A one-dimensional atom A₂BC with contact forces

The real line holds two bosons A of mass 3 and charge −1, one particle B of mass 1 and charge −1 and a fixed centre C of charge 4. H = Σpᵢ²/2mᵢ + Σgᵢⱼδ(xᵢ − xⱼ) over six pairs (ħ = 1), with the charges' products g(AA) = 1, g(AB) = 1, g(AC) = −4 and g(BC) = −4. Is A₂BC stable, and where is the bottom E of its spectrum?

Decimal bounds, including those on the margin of stability, are rounded outwards (lower ones down, upper ones up). Percentages come from the printed bounds.

A pair of reduced mass μ has the cusp exp(−κ|x|), with κ = −μg: κ(AA) = −1 × 3/2 = −3/2, κ(AB) = −1 × 3/4 = −3/4, κ(AC) = 4 × 3 = 12 and κ(BC) = 4 × 1 = 4. So AC is bound at −½ × 12 × 4 = −24 and BC is bound at −½ × 4 × 4 = −8.

Share each particle's kinetic energy equally among its attractive pairs (one for A, one for B), which then have reduced masses μ(AC) = 3 and μ(BC) = 1. Dropping the AA and AB repulsion leaves E ≥ −Σμg²/2 = −56.

Barta: E is at least the least Hψ/ψ of any positive ψ. The product ψ of the six cusps cancels every δ, and decays in each gap at the rate a = Σκ of the pairs spanning it. With vᵢ = −∂ᵢ ln ψ/mᵢ, the six orderings up to reflection have
ordering | a | v | Hψ/ψ = −Σ½mv² | probability
AABC | 39/4, 45/2, 28 | −13/4, −17/4, −11/2, 0 | −507/32 − 867/32 − 121/8 = −929/16 | 0.0231
AACB | 39/4, 45/2, 5/2 | −13/4, −17/4, 0, 5/2 | −507/32 − 867/32 − 25/8 = −737/16 | 0.2590
ABAC | 39/4, 55/4, 28 | −13/4, −4, −19/4, 0 | −507/32 − 8 − 1083/32 = −923/16 | 0.0378
ABCA | 39/4, 55/4, 39/4 | −13/4, −4, 0, 13/4 | −507/32 − 8 − 507/32 = −635/16 | 0.1087
ACAB | 39/4, 55/4, 5/2 | −13/4, 0, 15/4, 5/2 | −507/32 − 675/32 − 25/8 = −641/16 | 0.4238
BAAC | 5/2, 55/4, 28 | −5/2, −15/4, −19/4, 0 | −25/8 − 675/32 − 1083/32 = −929/16 | 0.1476
The least value, in AABC and BAAC, proves E ≥ −929/16 = −58.0625. The probabilities go as 1/Πa, and averaging with their unrounded values gives E ≤ −45.3151.

The v need not be a gradient. Squaring ∂ᵢ + mᵢvᵢ proves E ≥ −max Σ½mv² whenever the separation speeds of two neighbours, before and after their exchange, add up to at least −2g: −2 for AA, −2 for AB, 8 for AC and 8 for BC. The centre C keeps v = 0. The optimum rounds to this, with v reversed and negated in mirror images.
ordering | v | Σ½mv²
AABC | −2.73, −3.73, −5.19, 0 | 45.51675
AACB | −3.2, −4.2, 0, 2.81 | 45.76805
ABAC | −2.83, −3.7, −4.24, 0 | 45.82475
ABCA | −3.31, −4, 0, 3.76 | 45.64055
ACAB | −3.73, 0, 3.8, 2.49 | 45.6294
BAAC | −2.14, −3.27, −4.27, 0 | 45.6785
In ACAB, for instance, AC has 3.73 + 4.27 = 8 with CAAB, CA has 3.8 + 4.2 = 8 with AACB and AB has −1.31 − 0.69 = −2 with ACBA. Hence E ≥ −45.82475.

For an upper bound, let the rate in a gap depend freely on the two groups that it separates: a = 10.2 for A–ABC, 2.6 for B–A₂C, 27 for C–A₂B, 22.5 for A₂–BC and 13.9 for AB–AC.
ordering | probability, rounded to sum to 1 | v | Σ½mv² | contacts Σga
AABC | 0.0247 | −3.4, −4.1, −4.5, 0 | 52.68 | 10.2 + 22.5 − 108 = −75.3
AACB | 0.2568 | −3.4, −4.1, 0, 2.6 | 45.94 | 10.2 − 90 − 10.4 = −90.2
ABAC | 0.0400 | −3.4, −3.7, −131/30, 0 | 52.79 | 10.2 + 13.9 − 108 = −83.9
ABCA | 0.1059 | −3.4, −3.7, 0, 3.4 | 41.53 | 10.2 − 55.6 − 40.8 = −86.2
ACAB | 0.4156 | −3.4, 0, 113/30, 2.6 | 42.00 | −40.8 − 55.6 + 2.6 = −93.8
BAAC | 0.1570 | −2.6, −113/30, −131/30, 0 | 53.26 | 2.6 + 13.9 − 108 = −91.5
The unrounded entries give E ≤ −45.4312, and sums of 3, 8 and 24 such functions, with identical particles told apart and then symmetrized, give −45.4544, −45.5099 and −45.5322 (1.1 s).

Against E ≤ −45.5322, relative gaps are 23% for shared kinetic energy, 28% for Barta and 0.32% for the unrounded v, whose bound is −45.6796 (20 ms). Dropping the AA repulsion lowers that to −51.019. Dropping the AB repulsion lowers that to −50.554. Uncertified, the optimum's multipliers (and the trial state) give probability 0.397 (0.410) to ACAB, 0.249 (0.252) to AACB and 0.180 (0.168) to BAAC, the trial state's three likeliest orderings, while ⟨δ⟩ is 4.77 (4.97) for AA, 1.93 (1.98) for AB, 11.10 (11.12) for AC and 2.79 (2.77) for BC.

The same bound on the fragments gives thresholds of at least −42.5634 for B + A₂C, at least −29.3046 for A + ABC, −24 for AB + AC, −8 for A₂ + BC and 0 for C + A₂B. So A₂BC is stable, by at least 2.9688, or about 6.5% of |E|.